Inner projections for two fermions on a ring, with Rydberg-dressed repulsion

Two spin-polarized fermions on a ring have H = ½(p₁² + p₂²) + V, with V = 10/(1 + r⁶) along the chord r, for unit radius. E is the second level with total angular momentum 1.

Bounds are rounded outwards (lower ones down, upper ones up). Gaps come from the printed numbers.

Write the state as f(r) times the free state with momenta 0 and 1. On f, H = 1/2 + K + V, and means ⟨…⟩ have the weight r²/(4 − r²)^(1/2) on [0, 2]. Here Krᵏ = ¼k(k + 2) rᵏ − k(k + 1) rᵏ⁻², so Kr² = −6 + 2r² and Kr³ = −12r + (15/4)r³. Its levels are 0, 2, 6, 12, … ⟨Krᵏ⟩ = 0 and ⟨r⟩ = μ = (16/3)/π ≈ 1.697653 give ⟨r²⟩ = 3, ⟨r³⟩ = (16/5)μ, ⟨r⁴⟩ = 10, ⟨r⁵⟩ = (384/35)μ, ⟨r⁶⟩ = 35, ⟨r⁷⟩ = (4096/105)μ, ⟨r⁸⟩ = 126, ⟨r⁹⟩ = (32768/231)μ, ⟨r¹⁰⟩ = 462, ⟨r¹¹⟩ = (524288/1001)μ and ⟨r¹²⟩ = 1716.

Schwarz's inequality gives V ≥ |g⟩⟨g|/⟨g²/V⟩ for any g. Choosing g = (K − ε)f makes this weaker repulsion solvable: it lifts as many of K's levels above ε as the quadratic form G = ⟨fg⟩ + ⟨g²/V⟩ has negative directions. Try f = 1 − (1/3)r², with Kf = 2 − (2/3)r² and 1/V = (1 + r⁶)/10:
⟨f²⟩ = ⟨1 − (2/3)r² + (1/9)r⁴⟩ = 1 − 2 + 10/9 = 1/9
⟨(1 + r⁶)f²⟩ = ⟨1 − (2/3)r² + (1/9)r⁴ + r⁶ − (2/3)r⁸ + (1/9)r¹⁰⟩ = 22/9.
So G = (11/45)(ε − 2)² − (1/9)(ε − 2), negative from 2.000 to 2.455. Hence E − 1/2 ≥ 2.454.

At ε = 4.18, one of two levels must be lifted:
f = 1 − 15.24r² + 8.055r³
g = 87.26 − 96.66r + 33.2232r² − 3.46365r³
⟨fg⟩ ≈ −22.557
⟨g²/V⟩ ≈ 22.383.
G ≈ −0.174 < 0, so E − 1/2 ≥ 4.18. Bazley's projection on 2, 3, 4, 8 and 16 of K's eigenfunctions gives 3.166, 4.259, 4.278, 4.32465 and 4.32531510.

Building f from the first n of 1, r², r³, …, with Rayleigh–Ritz in the same, encloses E − 1/2. Gaps are relative to V's shift of this level, about 2.33.
n | lower | upper | gap | time
3 | 4.18 | 4.39 | 9.0% | 10 ms
4 | 4.262 | 4.333 | 3.0% | 20 ms
6 | 4.3182 | 4.3258 | 0.33% | 30 ms
8 | 4.32449 | 4.32536 | 0.037% | 40 ms
12 | 4.325304 | 4.325316 | 0.00052% | 80 ms
16 | 4.32531508 | 4.32531522 | 6.0×10⁻⁶% | 0.15 s
24 | 4.32531521165 | 4.32531521175 | 4.3×10⁻⁹% | 0.35 s
So 4.82531521165 ≤ E ≤ 4.82531521175.